CH₂⁷⁺ as an equilateral triangle: a two-sided bound from Temple's inequality, with the next level bounded by Sturmians

An electron moves around these fixed nuclei, with positions (x, y, z) in bohr:
  1: charge 6 at (0.004, 0, 0)
  2: charge 1 at (−0.429, 0.25, 0)
  3: charge 1 at (−0.429, −0.25, 0)
E is the ground-state energy. In atomic units, without the constant repulsion between the nuclei, H = −∇²/2 + V, where V is the sum over the nuclei of −(charge)/(distance from the nucleus). Write Δ for ∇².
A variational calculation with many Gaussians gives E ≈ −22.036 (computed). It guides the search, but the proof does not rely on it. The task is to bound E from both sides, without a basis set. Proved bounds are rounded outwards at each step, and the window comes from the printed bounds.

Let E₁ be the next level among states that are even in y and z, as the lowest one is. On these states (H − E)(H − E₁) ≥ 0, as no level lies between. For a trial state with mean ⟨H⟩ < E₁ and variance σ² = ⟨H²⟩ − ⟨H⟩², that gives
  ⟨H⟩ − σ²/(E₁ − ⟨H⟩) ≤ E ≤ ⟨H⟩ (Temple's inequality).
E₁ may be replaced by a proved lower bound that is still above ⟨H⟩, but not by a variational estimate, which is too high. So first bound E₁ from below.

Let T = (k² − ∇²)/2. By the Birman–Schwinger principle, H has as many levels below −k²/2 as −kT⁻¹V has eigenvalues above k. For one nucleus of charge Z, that operator's eigenvalues are Z/n, and its eigenfunctions are the Sturmians of shell n, which are hydrogen-like orbitals that all have the exponent k. Keep the shells n ≤ N on each nucleus, and raise its other eigenvalues to Z/(N + 1). In the inner product ⟨f|T|g⟩, that gives
  −kT⁻¹V ≤ C + F,
where the number C is the sum of Z/(N + 1) over the nuclei, and F is the sum of Z(1/n − 1/(N + 1)) times the projection on each shell that is kept. F has finite rank, so its eigenvalues are those of a small matrix of the Sturmians' overlaps. These are polynomials times exponentials, such as (1 + kR) exp(−kR) for two 1s Sturmians a distance R apart. If C plus F's second largest eigenvalue on these states is at most k, then E₁ ≥ −k²/2. Each step tries one more shell on each group of nuclei, up to N = 3, and keeps the best if it gains enough. Here are the smallest such k, rounded up, as shells are added, where N is listed for the groups of nuclei {1} and {2, 3}:
  N | size of the matrix | C | k | F's two largest eigenvalues | −k²/2, rounded down
  1, 1 | 2 | 4.000 | 4.53 | 3.140, 0.530 | −10.3
  2, 1 | 4 | 3.000 | 4.38 | 4.151, 1.373 | −9.6 (kept)
  1, 2 | 5 | 3.667 | 4.41 | 3.350, 0.736 | −9.8
  3, 1 | 8 | 2.500 | 4.37 | 4.652, 1.864 | −9.6
  2, 2 | 7 | 2.667 | 4.22 | 4.378, 1.549 | −9.0 (kept)
One more step, not shown, raises the bound by less than 5% of its distance from the computed E, so it is not kept. At k = 4.22, the condition was verified in interval arithmetic, which proves E₁ ≥ −9.

Terms that are alike share a coefficient, and are written as sums:
  Σ is over all the nuclei
  Σ_A is over nucleus 1
  Σ_K is over the pairs (1, 2) and (1, 3), 0.50 apart
  Σ_L is over the pair (2, 3), 0.50 apart
Inside a sum, a is the electron's distance from the first nucleus and b from the second. So |∇a| = 1 and Δa = 2/a, and c = ∇a·∇b is the cosine of the angle between the directions to the two nuclei. Also r² = x² + y² + z².

Now take ψ = P, with P a combination of Slater-like functions, so that Hψ = VP − ΔP/2. The variance is the mean square of Hψ/ψ − ⟨H⟩, the deviation of the local energy. The tables of regions show where that is large, but do not steer the search. Each round scans a fixed list of functions, with exponents and constants sized from the variational calculation, skipping any that are nearly combinations of those in use. Of the candidates that do not raise ⟨H⟩ too far, it keeps the one that gives the least σ². The others shown are sampled afterwards, favouring a low σ² or ⟨H⟩ but leaving out near-ties with the one kept. These rounds are only computed, and the last state is then treated rigorously.

Using the computed E, draw an exponent at random near 0.9√(−2E), and round it. Start with equal orbitals on all the nuclei, P = Σ(exp(−6.1a)).
Then ⟨H⟩ ≈ −13.7 and σ² ≈ 470. Temple's correction is about 470/4.7 ≈ 100.

Round 1. The variance comes from these regions:
  region | probability | share of σ² | mean deviation there
  within 0.1 of nucleus 1 | 3% | 2% | −18
  within 0.1 of nucleus 2 or 3 | 7% | 80% | 50
  in between | 86% | 18% | −3
  over 0.5 from every nucleus | 4% | under 0.5% | −6
Some of the candidates have these Laplacians:
  f = Σ_K((b² − a²) exp(−10b)), Δf = Σ_K((20a²/b − 60b − 100a² + 40ac + 100b²) exp(−10b)).
  f = Σ_A(exp(−6.1a)), Δf = Σ_A((37.21 − 12.2/a) exp(−6.1a)).
  f = Σ_K(exp(−6.1a)/(0.5 + b)), Δf = Σ_K((−12.2/(a(0.5 + b)) + 37.21/(0.5 + b) − 2/(b(0.5 + b)²) + 12.2c/(0.5 + b)² + 2/(0.5 + b)³) exp(−6.1a)).
With the coefficients that minimize σ² for each of the 90 candidates, the results include:
  function | its coefficient | ⟨H⟩ | σ²
  Σ_K((b² − a²) exp(−10b)) | 2.5 | −17.411 | 109
  Σ_A(exp(−6.1a)) | 66 | −21.987 | 1.33
  Σ_K(exp(−6.1a)/(0.5 + b)) | 67 | −21.874 | 6.96
  Σ_L(exp(−6.1b)/(0.2 + a) + exp(−6.1a)/(0.2 + b)) | −0.55 | −19.487 | 132
Keep Σ_A(exp(−6.1a)). Rounded, P = Σ(exp(−6.1a)) + 70 Σ_A(exp(−6.1a)).
Then ⟨H⟩ ≈ −21.99 and σ² ≈ 1.3. Temple's correction is about 1.3/13 ≈ 0.10.

Round 2. The variance comes from these regions:
  region | probability | share of σ² | mean deviation there
  within 0.1 of nucleus 1 | 12% | 19% | 0.9
  within 0.1 of nucleus 2 or 3 | under 0.5% | 3% | −0.9
  in between | 84% | 74% | −0.2
  over 0.5 from every nucleus | 4% | 4% | 1.1
Some of the candidates have these Laplacians:
  f = Σ_L(exp(−3.05a − 3.05b)), Δf = Σ_L((−6.1/a − 6.1/b + 18.605(1 + c)) exp(−3.05a − 3.05b)).
  f = Σ_K((a + b) exp(−3.05a − 3.05b)), Δf = Σ_K((2/a − 6.1(a + b)/a + 2/b − 6.1(a + b)/b − 12.2(1 + c) + 18.605(1 + c)(a + b)) exp(−3.05a − 3.05b)).
  f = Σ_K(exp(−3.05a − 3.05b)), Δf = Σ_K((−6.1/a − 6.1/b + 18.605(1 + c)) exp(−3.05a − 3.05b)).
  f = x exp(−10√(0.1 + r²)), Δf = (100r²x/(0.1 + r²) + 10r²x/((0.1 + r²)√(0.1 + r²)) − 50x/√(0.1 + r²)) exp(−10√(0.1 + r²)).
  f = Σ_K(ab exp(−3.05a − 3.05b)), Δf = Σ_K((2a/b + 2b/a − 6.1a(2 + c) − 6.1b(2 + c) + 2c + 18.605ab(1 + c)) exp(−3.05a − 3.05b)).
  f = Σ_K(exp(−4.88a − 1.22b)), Δf = Σ_K((−9.76/a − 2.44/b + 1.4884(17 + 8c)) exp(−4.88a − 1.22b)).
With the coefficients that minimize σ² for each of the 88 candidates, the results include:
  function | its coefficient | ⟨H⟩ | σ²
  Σ_L(exp(−3.05a − 3.05b)) | 32 | −22.003 | 1.02
  Σ_K((a + b) exp(−3.05a − 3.05b)) | 4.5 | −21.993 | 1.03
  Σ_K(exp(−3.05a − 3.05b)) | 62 | −22.019 | 0.358
  x exp(−10√(0.1 + r²)) | −200 | −22.025 | 0.619
  Σ_K(ab exp(−3.05a − 3.05b)) | 5.4 | −21.987 | 1.25
  Σ_K(exp(−4.88a − 1.22b)) | 9.1 | −22.016 | 0.466
Keep Σ_K(exp(−3.05a − 3.05b)). Rounded, P = Σ(exp(−6.1a)) + 700 Σ_A(exp(−6.1a)) + 60 Σ_K(exp(−3.05a − 3.05b)).
Then ⟨H⟩ ≈ −22.018 and σ² ≈ 0.36. Temple's correction is about 0.36/13 ≈ 0.028.
One more round finds a smaller σ², but it is below the search's preset floor on σ², so that state is not kept, and the search stops.

For the last state kept, integration with interval arithmetic on boxes, with separate bounds at the nuclei and far away, gives −22.0205 ≤ ⟨H⟩ ≤ −22.0161 and σ² ≤ 0.368. Temple's correction is at most 0.368/13.0 ≤ 0.0284, which proves −22.0489 ≤ E ≤ −22.0161, a window of 0.033.